Which solvable potential comes closest to a Gaussian shell?

In the continuum in three dimensions, H = −∇² + V(r) (ħ = 1, mass ½), with V(r) = −40e^(−(r − 1)²). With n radial nodes, bound the levels (n = 0, ℓ = 0), (n = 0, ℓ = 1), (n = 1, ℓ = 1) and (n = 2, ℓ = 0) by pointwise comparison with solvable potentials. Errors, in brackets, are relative to the binding energy.

Bounds are rounded outwards (lower ones down, upper ones up). Errors and the gap come from the printed numbers.

Let U be V plus the centrifugal term. If U − W ≥ c everywhere, min–max puts each level above c plus W's level, and U − W ≤ c puts it below. Each c is proved in interval arithmetic, for rounded parameters. Only some of the forms tried are listed. On each side the last is the best, leaving aside any that barely improves on a simpler one. Errors are measured from the middle of the node count's interval.

For n = 0, ℓ = 0, U = −40e^(−(r − 1)²), and a validated node count gives −34.00 < E < −33.99.
- The Coulomb form, W = s(s − 1)/r² − b/r, has the level −b²/(2n + 2s)². With s = 1 and b = 1.96: W = −1.96/r and U − W ≥ −38.07, tightest at r ≈ 1.0. Adding −(1.96/2)² ≈ −0.96 gives E ≥ −39.1 (15%).
- The Morse form, W = α²b²(e^(−2α(r − s)) − 2e^(−α(r − s))), has the level −α²(b − n − ½)² if b > n + ½, on the whole line, which only lowers it. With α = 0.64, s = 0.915 and b = 9.9: W = 40.144896[e^(−1.28(r − 0.915)) − 2e^(−0.64(r − 0.915))] and U − W ≥ −0.04, tightest at r ≈ 0, 1.0 and ∞. Adding −(0.64·9.4)² ≈ −36.19 gives E ≥ −36.3 (6.8%).
- From below, the search found no gain from moving s away from 1 in the Coulomb form.
- Kratzer, with s = 10.7 and b = 207: W = 103.79/r² − 207/r and U − W ≤ 63.22, tightest at r ≈ 1.0 and 2.2. Adding −(207/21.4)² ≈ −93.56 gives E ≤ −30.3 (11%).
- The pseudoharmonic form, W = s(s − 1)/r² + b²r², has the level b(4n + 2s + 1). With s = 3.8 and b = 3.44: W = 10.64/r² + 11.8336r² and U − W ≤ −62.32, tightest at r ≈ 0.90 and 1.6. Adding 3.44·8.6 ≈ 29.58 gives E ≤ −32.7 (3.8%).
- The trigonometric Rosen–Morse form, W = s(s − 1)α²/sin²(αr) − bα cot(αr), has the level −b²/(2n + 2s)² + α²(n + s)² inside a wall at π/α. With α = 1.4, s = 3.31 and b = 4.31: W = 14.986356/sin²(1.4r) − 6.034 cot(1.4r) and U − W ≤ −54, tightest at r ≈ 0.78 and 1.4. Adding 4.634² − (4.31/6.62)² ≈ 21.05 gives E ≤ −32.9 (3.2%).
The gap is 10%. This is how far the two best curves lie from U:
r | 0.42 | 0.71 | 1 | 1.3 | 1.6
probability inside r | 2% | 15% | 49% | 84% | 98%
Morse, below | 6.03 | 2.62 | 0.07 | 1.71 | 7.22
trigonometric Rosen–Morse, above | 14.23 | 0.18 | 0.39 | 0.05 | 3.04

For n = 0, ℓ = 1, U = −40e^(−(r − 1)²) + 2/r², and a validated node count gives −31.543 < E < −31.542.
- Coulomb, with s = 2 and b = 7.46: W = 2/r² − 7.46/r and U − W ≥ −32.84, tightest at r ≈ 1.1. Adding −(7.46/4)² ≈ −3.48 gives E ≥ −36.4 (15%).
- Morse, with α = 0.96, s = 0.997 and b = 6.43: W = 38.10345984[e^(−1.92(r − 0.997)) − 2e^(−0.96(r − 0.997))] and U − W ≥ −0.21, tightest at r ≈ 0.38 and 1.1. Adding −(0.96·5.93)² ≈ −32.41 gives E ≥ −32.7 (3.7%).
- Kratzer, with s = 11 and b = 213: W = 110/r² − 213/r and U − W ≤ 65.05, tightest at r ≈ 1.0 and 2.2. Adding −(213/22)² ≈ −93.74 gives E ≤ −28.6 (9.3%).
- Pseudoharmonic, with s = 4.17 and b = 3.48: W = 13.2189/r² + 12.1104r² and U − W ≤ −63.249, tightest at r ≈ 0.92 and 1.6. Adding 3.48·9.34 ≈ 32.503 gives E ≤ −30.74 (2.5%).
- Trigonometric Rosen–Morse, with α = 1.3, s = 3.95 and b = 7.08: W = 19.692725/sin²(1.3r) − 9.204 cot(1.3r) and U − W ≤ −56.367, tightest at r ≈ 0.82 and 1.4. Adding 5.135² − (7.08/7.9)² ≈ 25.565 gives E ≤ −30.80 (2.4%).

For n = 1, ℓ = 1, U = −40e^(−(r − 1)²) + 2/r², and a validated node count gives −18.93 < E < −18.92.
- Morse, with α = 1.1, s = 0.916 and b = 5.76: W = 40.144896[e^(−2.2(r − 0.916)) − 2e^(−1.1(r − 0.916))] and U − W ≥ 0, tightest at r ≈ 0.32, 1.3 and ∞. Adding −(1.1·4.26)² ≈ −21.96 gives E ≥ −22.0 (16%).
- Kratzer, with s = 10.3 and b = 192: W = 95.79/r² − 192/r and U − W ≤ 58.43, tightest at r ≈ 0.96 and 2.2. Adding −(192/22.6)² ≈ −72.17 gives E ≤ −13.7 (28%).
- Trigonometric Rosen–Morse, with α = 1.1, s = 4.17 and b = 16.4: W = 15.994869/sin²(1.1r) − 18.04 cot(1.1r) and U − W ≤ −46.87, tightest at r ≈ 0.70 and 1.7. Adding 5.687² − (16.4/10.34)² ≈ 29.83 gives E ≤ −17.0 (10%).
- Pseudoharmonic, with s = 3.56 and b = 3.17: W = 9.1136/r² + 10.0489r² and U − W ≤ −55.84, tightest at r ≈ 0.75 and 1.8. Adding 3.17·12.12 ≈ 38.42 gives E ≤ −17.4 (8.1%).

For n = 2, ℓ = 0, U = −40e^(−(r − 1)²), and a validated node count gives −11.57 < E < −11.56.
- Morse, with α = 0.93, s = 0.647 and b = 7.3: W = 46.090521[e^(−1.86(r − 0.647)) − 2e^(−0.93(r − 0.647))] and U − W ≥ −0.02, tightest at r ≈ 0, 1.3 and ∞. Adding −(0.93·4.8)² ≈ −19.93 gives E ≥ −20.0 (73%).
- Kratzer, with s = 8.4 and b = 143: W = 62.16/r² − 143/r and U − W ≤ 43.23, tightest at r ≈ 0.81 and 2.4. Adding −(143/20.8)² ≈ −47.27 gives E ≤ −4.0 (65%).
- Trigonometric Rosen–Morse, with α = 1, s = 3.52 and b = 19: W = 8.8704/sin²(r) − 19 cot(r) and U − W ≤ −34.06, tightest at r ≈ 0.57 and 2.0. Adding 5.52² − (19/11.04)² ≈ 27.51 gives E ≤ −6.5 (44%).
- Pseudoharmonic, with s = 2.34 and b = 2.73: W = 3.1356/r² + 7.4529r² and U − W ≤ −45.28, tightest at r ≈ 0.55 and 2.0. Adding 2.73·13.68 ≈ 37.35 gives E ≤ −7.9 (32%).

By these comparisons, the step from (n = 1, ℓ = 1) up to (n = 2, ℓ = 0) is between −3 and 15, which leaves their order open.